How low can the lattice energy of rigid-ion LaGaO₃ be, over all crystal structures?

Ions are modelled as classical hard spheres with central point charges: La³⁺ of radius 1.15 Å, Ga³⁺ of radius 0.6 Å and O²⁻ of radius 1.4 Å. Two ions that don't overlap have the energy Z_i Z_j/r, with r in Å, so the unit is e²/(4πε₀ Å), about 14.4 eV. The radii only define a model, which needn't reproduce a real compound. Bound E₀, the infimum of the Ewald energy per formula unit over all periodic arrangements with the composition LaGaO₃, at any density and with any cell.

Bounds are rounded outwards (lower ones down, upper ones up), and the separate crystals' energies up. Gaps come from the printed bounds, as does the final percentage saved, which is rounded up.

Onsager spreads each charge over its ion's surface. By Newton's theorem no pair energy changes, and the total with the self-energies Z²/(2R) is a nonnegative field energy. So E₀ ≥ −(9/1.15 + 9/0.6 + 12/1.4)/2 ≈ −(7.8261 + 15 + 8.5714)/2 ≥ −15.70. Shells of like sign may overlap, since that only lowers their repulsion. So the cations' shells can grow by δ if the anions' shrink by δ. The best δ solves 9/(1.15 + δ)² + 9/(0.6 + δ)² = 12/(1.4 − δ)², and δ = 0.42 gives E₀ ≥ −(9/1.57 + 9/1.02 + 12/0.98)/2 ≈ −(5.7325 + 8.8235 + 12.2449)/2 ≥ −13.41.

The contact distances are La–La 2.3, La–Ga 1.75, La–O 2.55, Ga–Ga 1.2, Ga–O 2, O–O 2.8, and the radius ratios are 0.82 and 0.43. Each structure type (or its antitype) below has its free parameters tuned within a range and is shrunk until ions touch. Only the nearest shells are listed.
type | O around La | O around Ga | touching, to 0.5% | volume (Å³) | E, at most
tilted perovskite (c/a = 2.41) | 3 at 2.55, 6 at 2.80 | 6 at 2.00, 6 at 4.25 | La–O, Ga–O, O–O | 62.3 | −11.253
cubic perovskite | 12 at 2.83, 24 at 4.90 | 6 at 2.00, 24 at 4.47 | Ga–O | 64.0 | −11.138
BaNiO₃ (c/a = 0.84) | 6 at 2.81, 6 at 2.87 | 6 at 2.00, 6 at 3.90 | Ga–O, O–O | 64.7 | −10.791
ilmenite (c/a = 3.35) | 6 at 2.55, 3 at 3.47 | 3 at 2.01, 3 at 2.18 | La–O, Ga–O, O–O | 73.5 | −10.771
The first is R-3c (hexagonal axes) with a = 5.638 and c/a = 2.409, La at (0, 0, 1/4), Ga at (0, 0, 0), O at (0.453, 0, 1/4). Separate crystals, (1/2) La₂O₃ (corundum type, −9.814 each) + (1/2) Ga₂O₃ (corundum type, −12.260 each), give −11.037.
The tilted perovskite type lies 2.157 above the better smearing bound. No shells overlap in it, so all of that is field energy.

More generally, replace each pair energy by a smooth h_ij(r) that is no larger beyond contact. If the matrix of Fourier transforms ĥ_ij(k) is positive semidefinite, the sum of h over all pairs and self-pairs is a sum of squares over k, so E₀ ≥ −[h_LaLa(0) + h_GaGa(0) + 3h_OO(0)]/2. A semidefinite program takes h_ij as a Gaussian-smoothed pair energy plus a polynomial in r² times a Gaussian, and interval arithmetic verifies it. Its dual is the relaxed optimum, a set of neighbour shells (uncertified, and counted only above 0.02 neighbours) that no crystal need have. Gaps are relative to the best lattice energy found.
method | O touching La | O touching Ga | h_LaLa(0), h_GaGa(0), h_OO(0) | lower bound | gap | seconds (per Gaussian width)
ionic radii | – | – | 7.826, 15.000, 2.857 | −15.70 | 40% | –
shifted radii | – | – | 5.732, 8.824, 4.082 | −13.41 | 19% | –
degree 3 | 8.54 | 9.25 | 5.004, 7.066, 4.060 | −12.125 | 7.7% | 0.5
degree 7 | 6.89 | 8.68 | 4.725, 6.752, 4.050 | −11.814 | 5.0% | 0.6
degree 15 | 7.01 | 8.43 | 4.7314, 6.7278, 4.0312 | −11.777 | 4.7% | 1.4
degree 23 | 7.01 | 8.42 | 4.730, 6.726, 4.032 | −11.776 | 4.6% | 3.1
So −11.776 ≤ E₀ ≤ −11.253.

nearest shells | relaxed optimum | tilted perovskite type
La around La | 3.72 at 4.03, 1.23 at 5.21 | 6 at 3.96, 6 at 5.58
Ga around La | 6.61 at 3.45, 0.11 at 4.58 | 2 at 3.40, 6 at 3.45
O around La | 7.01 at 2.55, 6.75 at 4.11 | 3 at 2.55, 6 at 2.80
Ga around Ga | 7.9 at 2.88, 2.65 at 3.93 | 6 at 3.96, 6 at 5.58
O around Ga | 8.42 at 2.00, 10.4 at 3.49 | 6 at 2.00, 6 at 4.25
O around O | 11.4 at 2.80, 12.2 at 4.28 | 4 at 2.80, 4 at 2.86
Without the hard cores between like charges, the bound falls to −11.987, and the optimum has O–O pairs at 2.58.

So forming LaGaO₃ from the separate crystals above can save at most 6.7% of their lattice energy.